The 0–0 Franck–Condon factor for ⁸⁰Se¹H → ⁸⁰Se¹H⁺

In the photoionization of ⁸⁰Se¹H, each electronic state has a vibrational Hamiltonian H = −B d²/dρ² + V on ρ = r/rₑ > 0, where r is the bond length and z = 1 − 1/ρ. In cm⁻¹, for the reduced mass 0.99527 u, without rotation or electron spin:

⁸⁰Se¹H (²Π): rₑ = 1.472 Å, B = 7.817, V = 189400z² − 78000z³ − 191000z⁴ − 185000z⁵ + 900000z⁶, fitted to CCSD(T)/def2-TZVPP energies from 1.18 to 2.08 Å.
⁸⁰Se¹H⁺ (³Σ⁻): rₑ = 1.49 Å, B = 7.629, V = 179700z² − 81000z³ − 180000z⁴ − 171000z⁵ + 850000z⁶, fitted to CCSD(T)/def2-TZVPP energies from 1.20 to 2.10 Å.

Outside those ranges each V is only made to keep a single well. These rounded numbers define the problem. Use energy bounds to enclose q, the squared overlap in r of the two exact ground states. All claims are about this model, not about experiment.

Bounds, including any figure marked "at least", are rounded outwards (lower ones down, upper ones up), with Eckart's ε − L and α rounded up, and β − L down. Percentages, ratios and ⟨V⟩ (as ε less the kinetic energy) come from the printed numbers, but ε − L for several functions does not.

If a trial state has energy ε, and L ≤ E₀ and ε < β ≤ E₁, then Eckart's inequality limits its angle α from the ground state: sin²α ≤ (ε − L)/(β − L), in radians. A better L is Temple's, ε − σ²/(β − ε), where σ² is the energy variance. Kratzer's potential D(z − η)² supplies a first L, and β, through its levels D(1 − η)²(1 − g/n²), with g = D/B and n = v + ½ + √(g + ¼).

For ⁸⁰Se¹H, V ≥ 135240z² (g = 17301) gives L = 1024, and V ≥ 135000z² gives β = 3031. The state ρ^154.8 exp(−153.5ρ) has kinetic energy 7.817·153.5²/308.6 = 596.844 and ⟨V⟩ ≈ 608.199, so ε ≤ 1205.043. Then sin²α ≤ 182/2007, and α ≤ 0.306. Its energy variance is 1374, so Temple's bound is L = 1204.289, which gives sin²α ≤ 0.754/1826 and α ≤ 0.0204. On a grid, uncertified, α = 0.0055.

For ⁸⁰Se¹H⁺, V ≥ 125550z² (g = 16457) gives L = 974, and V ≥ 125000z² gives β = 2880. The state ρ^152.34 exp(−151ρ) has kinetic energy 7.629·151²/303.68 = 572.803 and ⟨V⟩ ≈ 586.360, so ε ≤ 1159.163. Then sin²α ≤ 186/1906, and α ≤ 0.318. Its energy variance is 1578, so Temple's bound is L = 1158.245, which gives sin²α ≤ 0.918/1721 and α ≤ 0.0231. On a grid, uncertified, α = 0.0058.

In r the trial states decay as exp(−104.27989r) and exp(−101.34228r), and peak at 1.4845 and 1.5032 Å. With I(n, k) = Γ(n)/kⁿ their overlap is

I(308.14, 205.62217)/√(I(310.6, 208.55978)·I(305.68, 202.68456)) ≈ 0.99388 ≈ cos 0.11068.

Angles between states obey the triangle inequality, so with Temple's bounds the exact states are 0.11068 ± 0.0435 apart, and 0.976 ≤ q ≤ 0.996. The table's later rows mix in neighbouring powers of ρ, equally on both sides, and θ is the angle between the two trial states.

functions | L from | ε − L of ⁸⁰Se¹H | α of ⁸⁰Se¹H | ε − L of ⁸⁰Se¹H⁺ | α of ⁸⁰Se¹H⁺ | θ | q | width/0.988032 | time
1 | Kratzer | 182 | 0.306 | 186 | 0.318 | 0.1107 | [0.55, 1.00] | 46% | –
1 | Temple | 0.754 | 0.0204 | 0.918 | 0.0231 | 0.11068 | [0.976, 0.996] | 2.0% | 6 ms
3 | Temple | 0.736 | 0.0201 | 0.866 | 0.0225 | 0.10999 | [0.976, 0.996] | 2.0% | 9 ms
5 | Temple | 0.00197 | 0.00104 | 0.00162 | 0.000971 | 0.109670 | [0.98757, 0.98846] | 0.090% | 10 ms
7 | Temple | 0.000146 | 0.000283 | 0.000168 | 0.000313 | 0.1096686 | [0.98789, 0.98816] | 0.027% | 20 ms
9 | Temple | 1.06×10⁻⁶ | 2.41×10⁻⁵ | 1.21×10⁻⁶ | 2.66×10⁻⁵ | 0.10966859 | [0.988009, 0.988032] | 0.0023% | 30 ms

Three functions gain almost nothing over one. From 1 to 9 functions the sum of Temple's two gaps shrinks 740000-fold, but that of the angles, which go as their square roots, only 860-fold. In the last row ⁸⁰Se¹H⁺ contributes 52% of the total. Harmonic states exp(−a(r − rₑ)²/2), with a₁ = 71.8380 and a₂ = 69.1302 Å⁻² and centres 0.018 Å apart, would give q = [2√(a₁a₂)/(a₁ + a₂)]·exp(−0.018²a₁a₂/(a₁ + a₂)) ≈ 0.988468, too high by at least 0.00043. Since q > ½, no other level of ⁸⁰Se¹H⁺ can take a larger share than v = 0. The nine functions put the zero-point energies in [1204.8468, 1204.8469] and [1158.9358, 1158.9359], so it changes by an amount in [−45.91110, −45.91090] cm⁻¹.

Gaps and ratios use the printed bounds unless stated. Intermediate decimals and uncertified values are each rounded from full precision.